Choosing operators to bound an observable: one C–H σ bond and one C–O σ bond of methyl vinyl ether

Methyl vinyl ether (C₃H₆O, SMILES COC=C, with its heavy atoms numbered from the left). Bond lengths in Å: C1–O 1.41; C1–H7 1.10. We keep 4 electrons in 4 localized RHF/cc-pVDZ orbitals, and freeze the other 28. Filled in the mean field: 1 = σ(C1–O), 2 = σ(C1–H7). Empty: 3 = σ*(C1–O), 4 = σ*(C1–H7).

Let a_p and b_p remove an up and a down electron from orbital p, and E_pq = a_p†a_q + b_p†b_q. Then H = Σ h_pq E_pq + ½ Σ (pq|rs) (E_pq E_rs − δ_qr E_ps) is defined by these rounded integrals, with h_pq = h_qp and (pq|rs) = (qp|rs) = (rs|pq). Any others are set to zero. That can drop small repulsion integrals, apart from their mean field, which we add to h. With that and the rounding, this H is only a model of the active space. Energies are in millihartree.
h11 = −2560, h22 = −2154, h33 = −1511, h44 = −1294, h12 = −123, h13 = −43, h14 = −31, h23 = −73, h24 = −167, h34 = −50
(11|11) = 831, (11|22) = 388, (11|33) = 692, (11|44) = 400, (22|22) = 703, (22|33) = 439, (22|44) = 633, (33|33) = 661, (33|44) = 450, (44|44) = 623
(12|12) = 10, (13|13) = 176, (14|14) = 12, (23|23) = 25, (24|24) = 153, (34|34) = 26
(11|12) = 16, (11|13) = −106, (11|14) = −7, (11|23) = 38, (11|24) = 88, (11|34) = 20, (22|12) = 11, (22|13) = 82, (22|14) = 24, (22|23) = 6, (22|34) = 12, (33|12) = 12, (33|13) = −27, (33|14) = −5, (33|23) = 23, (33|24) = 108, (33|34) = 6, (44|12) = 7, (44|13) = 82, (44|14) = 18, (44|23) = 2, (44|34) = 5
(12|13) = 9, (12|14) = 9, (12|23) = 14, (12|24) = 10, (12|34) = 13, (13|14) = 11, (13|23) = −4, (13|24) = 34, (13|34) = −9, (14|23) = 12, (14|24) = −4, (14|34) = 15, (23|24) = 7, (23|34) = 21, (24|34) = −6

E₀ is the lowest energy of this finite-basis H for 4 electrons with total spin 0. ⟨H⟩ is linear in the moments γ_pq = ⟨E_pq⟩ and Γ(pq|rs) = ⟨E_pq E_rs⟩ − δ_qr γ_ps, the spin-free one- and two-electron reduced density matrices (RDMs). As H is real, we can take the state to be real, with γ_pq = γ_qp and Γ(pq|rs) = Γ(rs|pq) = Γ(qp|sr). Minimizing ⟨H⟩ over all values of the moments that meet a chosen set of necessary conditions is a semidefinite program, and gives a lower bound (the variational 2-RDM method, or bootstrap).

Our operators are the excitations E_pq, the triplet excitations M_pq = √6 b_p†a_q, the singlet pairs S_pq = b_q a_p + b_p a_q, the triplet pairs T_pq = √6 a_q a_p, the hole pairs S† and T†, and c_p = √2 a_p and c†. The square roots only clear fractions. Averaging a state over all directions of its spin leaves γ and Γ unchanged, so we always do so, for trial states too. Then γ and Γ determine the averages of our operators' products. Normal ordering gives
⟨S_pq†S_rs⟩ = Γ(pr|qs) + Γ(ps|qr)
⟨T_pq†T_rs⟩ = Γ(pr|qs) − Γ(ps|qr)
For holes, add 2δ_pq w_rs + 2δ_rs w_pq − δ_ps w_rq − δ_rq w_ps to each Γ(pq|rs), where w = δ − γ.

The N-representability conditions that we impose are:
- Sum rules, two for the number of electrons and one for the total spin: Σ γ_pp = 4, Σ_r Γ(pq|rr) = 3γ_pq and Σ_r Γ(pr|rq) = 0.
- Box bounds: 0 ≤ γ_pp ≤ 2, 0 ≤ Γ(pp|qq) ≤ 4, and any other γ is within ±1 and Γ within ±2.
- ⟨A†A⟩ ≥ 0 for each single operator A above.
- The square O†O has ⟨O†O⟩ ≥ 0 for every real combination O of the operators in a chosen basis, so that their moment matrix ⟨A†B⟩ is positive semidefinite. It has a block for each type of operator, and the constant 1 counts as type E. Complete blocks give the P (S, T), Q (S†, T†) and G (E, M) conditions.

This H is small enough to diagonalize, so we do that first. To make a trial state, we take the main kets of the exact lowest state, and optimize and round their amplitudes. This trial state, which we don't normalize, gives an upper bound. In its kets, pq creates the singlet pair a_p†b_q† + a_q†b_p†, and pp creates a_p†b_p†.
ψ = 200|11 22⟩ − 18|11 44⟩ − 17|22 33⟩ − 3|13 24⟩ − 2|11 33⟩ − 2|14 23⟩ + 2|33 44⟩ − |12 33⟩ − |12 44⟩
Its energy is U ≈ −6392.261, and its correlation energy, counted from its first ket, is 30. The orbitals hold 1.98, 1.98, 0.02 and 0.02 electrons. By the gap we mean U minus the lower bound, and by a gain or loss a rise or fall of the lower bound. We also solve with complete blocks beforehand, and use that bound and E₀ to judge our progress and decide when to stop.

We want to bound X = γ44 in the lowest state with this number and spin. It is the number of electrons in orbital 4, and is 0.0169 in ψ. That lowest state has ⟨H⟩ ≤ U, so we add that to the conditions, and find the least and the greatest X that they allow. We start from 33 operators, and drop 5 that add little to the energy's bound. That gives this basis:
Block E: all but E11
Block M: all but M21, M22, M34 and M44

We first find the interval that complete blocks allow, so that we can stop if ours gets nearly as narrow. At each step we look for single operators or groups of up to three that would rule out the solution at either end, and shortlist them by cheap estimates that use ψ. We try each candidate by solving for both ends again, and keep the one that narrows the interval most per operator. Those that we show or work through are picked afterwards: the winner, the best for each end and for the energy, and a sample that favours the better ones. We give each with the lowest eigenvalue that its block would have at each end's solution, and with what it would gain for the energy's own lower bound. The ends are rounded outwards, and their rises and falls follow from the rounded ends. Choices are made before rounding, and ties or very near ties are broken arbitrarily. Gains, losses and computed bounds follow from the rounded gaps, so a very small gain or loss shows as zero. Moments, matrix entries, weights and other diagnostics are each rounded from unrounded values, so they can disagree in the last digits, or show as zero when small. Numbers are computed in floating point unless they are called proved. Proved bounds are also rounded outwards, and the proof rounds U up. By the minimizer we mean the optimal moments, taken near their analytic centre if they aren't unique.

Step 1. Now 0.0048 ≤ X ≤ 0.0450, and the gap is 5.35. We try 11 candidates, and show 8.
The solution with the greatest X has Γ(23|23) = −0.175 (−0.02 in ψ; coefficient 25 in ⟨H⟩, counting every term with this moment), Γ(11|11) = 1.98, Γ(12|12) = 0.00, Γ(13|13) = −0.196, Γ(22|22) = 1.95 and Γ(33|33) = 0.020. For O = S33 + 0.1 S11 + 0.1 S22,
⟨O†O⟩ = 2Γ(33|33) + 0.02Γ(11|11) + 0.02Γ(22|22) + 0.4Γ(13|13) + 0.4Γ(23|23) + 0.04Γ(12|12) = 0.040 + 0.040 + 0.039 − 0.078 − 0.070 + 0.000 = −0.029, against 0.033 in ψ.
add | eigenvalue at the least X | at the greatest | rise of the least X | fall of the greatest | gain for the energy
M21 | −0.0027 | −0.0046 | 0.0001 | 0.0003 | 0.03
M34 | −0.0015 | −0.0044 | 0.0001 | 0.0002 | 0.01
M44 | −0.00078 | −0.0060 | 0.0001 | 0.0004 | 0.01
S11, S22, S33 | −0.0079 | −0.029 | 0.0011 | 0.0067 | 2.20
S11, S33, S44 | −0.013 | −0.020 | 0.0004 | 0.0009 | 0.56
S11†, S22†, S44† | −0.0026 | −0.053 | 0.0001 | 0.0031 | 0.87
S11†, S33†, S44† | −0.010 | −0.030 | 0.0007 | 0.0040 | 1.41
S22†, S33†, S44† | −0.010 | −0.030 | 0.0014 | 0.0060 | 2.16
We keep S11, S22 and S33.

Step 2. Now 0.0059 ≤ X ≤ 0.0383, and the gap is 3.15. We try 17 candidates, and show 9.
The solution with the least X has γ22 = 1.992 (1.983 in ψ) and γ33 = 0.0172 (0.0154 in ψ). For A = T13†, B = T23† and C = T14†,
⟨A†A⟩ = 6 − 3γ11 − 3γ33 + Γ(11|33) − Γ(13|31) = 0
⟨A†B⟩ = −3γ12 + Γ(12|33) − Γ(13|32) = −0.0017, ⟨B†B⟩ = 6 − 3γ22 − 3γ33 + Γ(22|33) − Γ(23|32) = 0.0064
⟨A†C⟩ = −3γ34 + Γ(11|34) − Γ(13|41) = −0.0029, ⟨B†C⟩ = Γ(12|43) − Γ(13|42) = −0.010, ⟨C†C⟩ = 6 − 3γ11 − 3γ44 + Γ(11|44) − Γ(14|41) = 0.035
So O = A + 0.5B + 0.2C has ⟨O†O⟩ = −0.0019, against 0.0094 in ψ.
add | at the least | at the greatest | rise | fall | energy
M34 | −0.0024 | −0.0031 | 0.0001 | 0.0001 | 0.04
S12 | −0.00065 | −0.00042 | 0.0001 | 0.0002 | 0.07
S13 | −0.000034 | −0.000007 | 0.0000 | 0.0000 | 0.00
S24 | −0.0032 | −0.024 | 0.0000 | 0.0005 | 0.04
S34 | −0.00023 | −0.00011 | 0.0000 | 0.0000 | 0.01
S44 | −0.025 | −0.048 | 0.0007 | 0.0025 | 0.47
S11†, S33†, S44† | −0.011 | −0.018 | 0.0006 | 0.0019 | 0.48
T14, T23, T24 | −0.0015 | −0.0032 | 0.0001 | 0.0007 | 0.16
T13†, T14†, T23† | −0.0015 | −0.0032 | 0.0001 | 0.0007 | 0.16
We keep S44, which takes a singlet pair from σ*(C1–H7).

Step 3. Now 0.0066 ≤ X ≤ 0.0358, and the gap is 2.681. We try 16 candidates, and show 7.
The solution with the greatest X has Γ(12|34) = −0.010 (0.000 in ψ; coefficient 26 in ⟨H⟩). For A = T24, B = T13 and C = T14,
⟨A†A⟩ = Γ(22|44) − Γ(24|42) = 0
⟨A†B⟩ = Γ(12|34) − Γ(14|32) = −0.012, ⟨B†B⟩ = Γ(11|33) − Γ(13|31) = 0.004
⟨A†C⟩ = Γ(12|44) − Γ(14|42) = 0.01, ⟨B†C⟩ = Γ(11|34) − Γ(13|41) = 0.00, ⟨C†C⟩ = Γ(11|44) − Γ(14|41) = 0.09
So O = A + 0.8B − 0.1C has ⟨O†O⟩ = −0.018, against 0.0007 in ψ.
add | at the least | at the greatest | rise | fall | energy
M44 | −0.0053 | −0.0086 | 0.0001 | 0.0006 | 0.195
S12 | −0.00079 | −0.0024 | 0.0001 | 0.0007 | 0.121
S13, S24 | −0.0053 | −0.012 | 0.0003 | 0.0012 | 0.322
S22†, S33†, S44† | −0.0048 | −0.0034 | 0.0005 | 0.0003 | 0.198
T13, T14, T24 | −0.0040 | −0.011 | 0.0004 | 0.0016 | 0.444
T13, T24 | −0.0038 | −0.010 | 0.0003 | 0.0010 | 0.339
T13†, T24† | −0.0038 | −0.010 | 0.0003 | 0.0010 | 0.339
We keep S12, which takes a singlet pair from σ(C1–O) and σ(C1–H7).

Step 4. Now 0.0067 ≤ X ≤ 0.0351, and the gap is 2.560. We try 14 candidates, and show 6.
The solution with the greatest X has Γ(23|43) = −0.0045 (0.000 in ψ; coefficient 42 in ⟨H⟩), Γ(11|11) = 1.98, Γ(12|14) = 0.000, Γ(13|13) = −0.175, Γ(22|44) = 0.000, Γ(24|42) = 0.000 and Γ(33|33) = 0.0180. For O = S24 + 0.8 S33 + 0.07 S11,
⟨O†O⟩ = [Γ(22|44) + Γ(24|42)] + 1.28Γ(33|33) + 0.0098Γ(11|11) + 3.2Γ(23|43) + 0.28Γ(12|14) + 0.224Γ(13|13) = 0.0000 + 0.0230 + 0.0194 − 0.0144 + 0.0000 − 0.0392 = −0.0112, against 0.0012 in ψ.
add | at the least | at the greatest | rise | fall | energy
M44 | −0.0055 | −0.0080 | 0.0002 | 0.0006 | 0.190
M22 | −0.0061 | −0.0080 | 0.0002 | 0.0006 | 0.190
S14 | −0.00030 | −0.00026 | 0.0000 | 0.0000 | 0.019
S24 | −0.0013 | −0.0084 | 0.0001 | 0.0003 | 0.020
S34 | −0.00056 | −0.00073 | 0.0000 | 0.0001 | 0.027
T13†, T24† | −0.0047 | −0.011 | 0.0004 | 0.0008 | 0.308
We keep M44, which flips the spin in σ*(C1–H7).

Step 5. Now 0.0069 ≤ X ≤ 0.0345, and the gap is 2.370. We try 14 candidates, and show 9.
The solution with the greatest X has Γ(12|34) = −0.007 (0.000 in ψ; coefficient 26 in ⟨H⟩). For A = T24 and B = T13,
⟨A†A⟩ = Γ(22|44) − Γ(24|42) = 0
⟨A†B⟩ = Γ(12|34) − Γ(14|32) = −0.0075, ⟨B†B⟩ = Γ(11|33) − Γ(13|31) = 0.004
So O = A + 0.8B has ⟨O†O⟩ = −0.0094, against 0.00064 in ψ.
add | at the least | at the greatest | rise | fall | energy
M34 | −0.00070 | −0.0021 | 0.0000 | 0.0001 | 0.020
S13 | −0.0027 | −0.0027 | 0.0001 | 0.0000 | 0.029
S14 | −0.000015 | −0.00011 | 0.0000 | 0.0000 | 0.004
S23 | −0.000015 | −0.000090 | 0.0000 | 0.0000 | 0.001
S24 | −0.00049 | −0.010 | 0.0000 | 0.0004 | 0.031
S11†, S33† | −0.0036 | −0.0024 | 0.0002 | 0.0002 | 0.097
S22†, S33†, S44† | −0.0048 | −0.0037 | 0.0006 | 0.0004 | 0.212
T13, T24 | −0.0021 | −0.0057 | 0.0003 | 0.0006 | 0.181
T13†, T24† | −0.0021 | −0.0057 | 0.0003 | 0.0006 | 0.181
We keep T13 and T24.

Step 6. Now 0.0072 ≤ X ≤ 0.0339, and the gap is 2.189. We try 15 candidates, and show 8.
The solution with the greatest X has Γ(23|43) = −0.0065 (0.000 in ψ; coefficient 42 in ⟨H⟩), Γ(11|11) = 1.98, Γ(12|14) = 0.005, Γ(13|13) = −0.174, Γ(22|44) = 0.001, Γ(24|42) = 0.000 and Γ(33|33) = 0.017. For O = S24 + 0.9 S33 + 0.1 S11,
⟨O†O⟩ = [Γ(22|44) + Γ(24|42)] + 1.62Γ(33|33) + 0.02Γ(11|11) + 3.6Γ(23|43) + 0.4Γ(12|14) + 0.36Γ(13|13) = 0.0010 + 0.0275 + 0.0396 − 0.0234 + 0.0020 − 0.0626 = −0.0159, against 0.0035 in ψ.
add | at the least | at the greatest | rise | fall | energy
S14 | −0.000053 | −0.00011 | 0.0000 | 0.0000 | 0.003
S23 | −0.000016 | −0.000079 | 0.0000 | 0.0000 | 0.002
S24 | −0.0014 | −0.011 | 0.0000 | 0.0007 | 0.083
S34 | −0.0011 | −0.00061 | 0.0000 | 0.0001 | 0.005
S11†, S22†, S33† | −0.021 | −0.016 | 0.0006 | 0.0014 | 0.332
S11†, S33† | −0.0035 | −0.0024 | 0.0002 | 0.0003 | 0.096
T14 | −0.00020 | −0.0013 | 0.0000 | 0.0004 | 0.068
T14, T23 | −0.00083 | −0.0020 | 0.0002 | 0.0006 | 0.123
We keep S24, which takes a singlet pair from σ(C1–H7) and σ*(C1–H7).

Step 7. Now 0.0072 ≤ X ≤ 0.0332, and the gap is 2.106. We try 15 candidates, and show 9.
The solution with the greatest X has Γ(12|12) = −0.011 (0.002 in ψ; coefficient 10 in ⟨H⟩) and Γ(23|23) = −0.06 (−0.02 in ψ; coefficient 25 in ⟨H⟩). For A = S11†, B = S22† and C = S33†,
⟨A†A⟩ = 4 − 4γ11 + 2Γ(11|11) = 0.028
⟨A†B⟩ = 2Γ(12|12) = −0.022, ⟨B†B⟩ = 4 − 4γ22 + 2Γ(22|22) = 0.06
⟨A†C⟩ = 2Γ(13|13) = −0.35, ⟨B†C⟩ = 2Γ(23|23) = −0.12, ⟨C†C⟩ = 4 − 4γ33 + 2Γ(33|33) = 3.96
So O = A + 0.4B + 0.1C has ⟨O†O⟩ = −0.020, against 0.0056 in ψ.
add | at the least | at the greatest | rise | fall | energy
M21 | −0.0018 | −0.0021 | 0.0000 | 0.0003 | 0.053
S23 | −0.000017 | −0.000029 | 0.0000 | 0.0000 | 0.001
S11†, S22†, S33† | −0.021 | −0.016 | 0.0006 | 0.0012 | 0.295
S11†, S22†, S44† | −0.0086 | −0.020 | 0.0002 | 0.0008 | 0.160
S11†, S33† | −0.0036 | −0.0025 | 0.0002 | 0.0002 | 0.091
T14 | −0.00019 | −0.0010 | 0.0000 | 0.0003 | 0.061
T23 | −0.00026 | −0.000027 | 0.0001 | 0.0000 | 0.010
T34 | −0.000055 | −0.000085 | 0.0000 | 0.0000 | 0.009
T13†, T23†, T24† | −0.00019 | −0.0010 | 0.0000 | 0.0003 | 0.061
We keep S11†, S22† and S33†.

Step 8. Now 0.0078 ≤ X ≤ 0.0320, and the gap is 1.811. We try 23 candidates, and show 6.
The solution with the greatest X has Γ(14|32) = −0.004 (0.000 in ψ; coefficient 24 in ⟨H⟩), Γ(12|34) = −0.005 (0.000 in ψ; coefficient 26 in ⟨H⟩), Γ(11|33) = 0.001, Γ(13|31) = 0, Γ(22|44) = 0.001 and Γ(24|42) = 0.000. For O = S13 + S24,
⟨O†O⟩ = [Γ(11|33) + Γ(13|31)] + [Γ(22|44) + Γ(24|42)] + 2[Γ(12|34) + Γ(14|32)] = 0.0010 + 0.0010 − 0.0180 = −0.0160, against 0.0011 in ψ.
add | at the least | at the greatest | rise | fall | energy
M34 | −0.0014 | −0.0011 | 0.0001 | 0.0002 | 0.026
S13 | −0.0071 | −0.0086 | 0.0006 | 0.0012 | 0.291
S23 | −0.000024 | −0.000015 | 0.0000 | 0.0000 | 0.002
S44† | −0.0056 | −0.015 | 0.0005 | 0.0012 | 0.243
T14, T23 | −0.00085 | −0.00087 | 0.0002 | 0.0003 | 0.055
T13†, T23†, T24† | −0.00012 | −0.00072 | 0.0001 | 0.0002 | 0.033
We keep S13, which takes a singlet pair from σ(C1–O) and σ*(C1–O).

Step 9. Now 0.0084 ≤ X ≤ 0.0308, and the gap is 1.520. We try 21 candidates, and show 7.
The solution with the greatest X has γ33 = 0.0160 (0.0154 in ψ) and γ12 = 0.0032 (0.0018 in ψ; coefficient −246 in ⟨H⟩). For A = T13†, B = T14† and C = T23†,
⟨A†A⟩ = 6 − 3γ11 − 3γ33 + Γ(11|33) − Γ(13|31) = 0.00033
⟨A†B⟩ = −3γ34 + Γ(11|34) − Γ(13|41) = 0.0001, ⟨B†B⟩ = 6 − 3γ11 − 3γ44 + Γ(11|44) − Γ(14|41) = 0.039
⟨A†C⟩ = −3γ12 + Γ(12|33) − Γ(13|32) = −0.0078, ⟨B†C⟩ = Γ(12|43) − Γ(13|42) = −0.024, ⟨C†C⟩ = 6 − 3γ22 − 3γ33 + Γ(22|33) − Γ(23|32) = 0.084
So O = A + 0.1B + 0.1C has ⟨O†O⟩ = −0.00046, against 0.0010 in ψ.
add | at the least | at the greatest | rise | fall | energy
M21 | −0.0010 | −0.00080 | 0.0000 | 0.0001 | 0.024
S34 | −0.0018 | −0.0019 | 0.0000 | 0.0001 | 0.012
S12† | −0.00063 | −0.000035 | 0.0000 | 0.0000 | 0.003
S14† | −0.000036 | −0.000011 | 0.0000 | 0.0000 | 0.002
S44† | −0.0054 | −0.015 | 0.0004 | 0.0012 | 0.205
T13†, T14†, T23† | −0.00042 | −0.00052 | 0.0001 | 0.0001 | 0.018
T13†, T14†, T24† | −0.00028 | −0.000020 | 0.0001 | 0.0000 | 0.010
We keep S44†, which puts a singlet pair into σ*(C1–H7).

Step 10. Now 0.0088 ≤ X ≤ 0.0296, and the gap is 1.315. We try 19 candidates, and show 8.
The solution with the least X has Γ(11|23) = −0.005 (0.000 in ψ; coefficient 76 in ⟨H⟩) and Γ(12|31) = 0.0019 (0.0000 in ψ; coefficient 18 in ⟨H⟩). For A = T13†, B = T12† and C = T14†,
⟨A†A⟩ = 6 − 3γ11 − 3γ33 + Γ(11|33) − Γ(13|31) = 0.00002
⟨A†B⟩ = −3γ23 + Γ(11|23) − Γ(12|31) = −0.00063, ⟨B†B⟩ = 6 − 3γ11 − 3γ22 + Γ(11|22) − Γ(12|21) = 0.0033
⟨A†C⟩ = −3γ34 + Γ(11|34) − Γ(13|41) = −0.0026, ⟨B†C⟩ = −3γ24 + Γ(11|24) − Γ(12|41) = 0.001, ⟨C†C⟩ = 6 − 3γ11 − 3γ44 + Γ(11|44) − Γ(14|41) = 0.042
So O = A + 0.2B + 0.06C has ⟨O†O⟩ = −0.00024, against 0.0010 in ψ.
add | at the least | at the greatest | rise | fall | energy
M34 | −0.00037 | −0.00045 | 0.0000 | 0.0001 | 0.004
S34 | −0.0022 | −0.0016 | 0.0001 | 0.0001 | 0.009
S13† | −0.0033 | −0.0037 | 0.0001 | 0.0002 | 0.035
S23† | 0 | −0.000002 | 0.0000 | 0.0000 | 0.000
S24† | −0.0033 | −0.0077 | 0.0001 | 0.0003 | 0.043
T14 | −0.00010 | −0.00061 | 0.0001 | 0.0004 | 0.039
T14, T23 | −0.00049 | −0.00093 | 0.0002 | 0.0005 | 0.079
T12†, T13†, T14† | −0.00022 | 0.0001 | 0.0001 | 0.0000 | 0.003
We keep T14, which takes a triplet pair from σ(C1–O) and σ*(C1–H7).

Step 11. Now 0.0089 ≤ X ≤ 0.0292, and the gap is 1.276. We try 19 candidates, and show 11.
The solution with the greatest X has Γ(12|44) = 0.0035 (0.0018 in ψ; coefficient 14 in ⟨H⟩) and Γ(22|34) = 0.0009 (−0.0005 in ψ; coefficient 24 in ⟨H⟩). For A = T24, B = T14 and C = T23,
⟨A†A⟩ = Γ(22|44) − Γ(24|42) = 0.00038
⟨A†B⟩ = Γ(12|44) − Γ(14|42) = 0.0051, ⟨B†B⟩ = Γ(11|44) − Γ(14|41) = 0.081
⟨A†C⟩ = Γ(22|34) − Γ(23|42) = 0.0013, ⟨B†C⟩ = Γ(12|43) − Γ(13|42) = −0.024, ⟨C†C⟩ = Γ(22|33) − Γ(23|32) = 0.041
So O = A − 0.1B − 0.1C has ⟨O†O⟩ = −0.00016, against 0.0010 in ψ.
add | at the least | at the greatest | rise | fall | energy
M21 | −0.0010 | −0.00094 | 0.0000 | 0.0000 | 0.010
M34 | −0.00039 | −0.00043 | 0.0000 | 0.0000 | 0.004
S14 | −0.000057 | −0.000082 | 0.0000 | 0.0000 | 0.003
S34 | −0.0021 | −0.0021 | 0.0000 | 0.0001 | 0.016
S12† | −0.00095 | −0.00089 | 0.0000 | 0.0000 | 0.004
T23 | −0.00035 | −0.00029 | 0.0001 | 0.0001 | 0.040
S24† | −0.0033 | −0.0077 | 0.0001 | 0.0002 | 0.039
S34† | −0.00023 | −0.000041 | 0.0000 | 0.0000 | 0.003
T12 | 0 | −0.000005 | 0.0000 | 0.0000 | 0.000
T12†, T13†, T14† | −0.00020 | 0.0003 | 0.0000 | 0.0000 | 0.000
T13†, T14†, T23† | −0.00025 | −0.00017 | 0.0000 | 0.0000 | 0.014
We keep T23, which takes a triplet pair from σ(C1–H7) and σ*(C1–O).

We have added 16 operators. We stop here, because little is left to gain in this way. A greedy search for the energy's bound, in which we allow larger groups, would have added M22, S11, S13, S22, S24, S33, S44, S11†, S13†, S22†, S24†, S33†, S44†, T13, T14 and T24 instead.
basis | least X | greatest X | energy's gap
chosen for X | 0.0090 | 0.0291 | 1.236
chosen for the energy | 0.0090 | 0.0291 | 1.237
complete | 0.0093 | 0.0282 | 1.115

For a proof, we bound H + fX from below with our basis, where 1/|f| is about the multiplier of the energy condition at each end. The certificates, rounded to rational numbers and verified in exact arithmetic, prove that in every state with this number and spin:
⟨H⟩ + 350X ≥ −6389.086, so ⟨H⟩ ≤ −6392.261 gives X ≥ 0.0090.
⟨H⟩ − 190X ≥ −6397.778, so ⟨H⟩ ≤ −6392.261 gives X ≤ 0.0291.
So we have proved 0.0090 ≤ X ≤ 0.0291 in the lowest state of this H with this number and spin. The exact state from our earlier diagonalization has X ≈ 0.0170.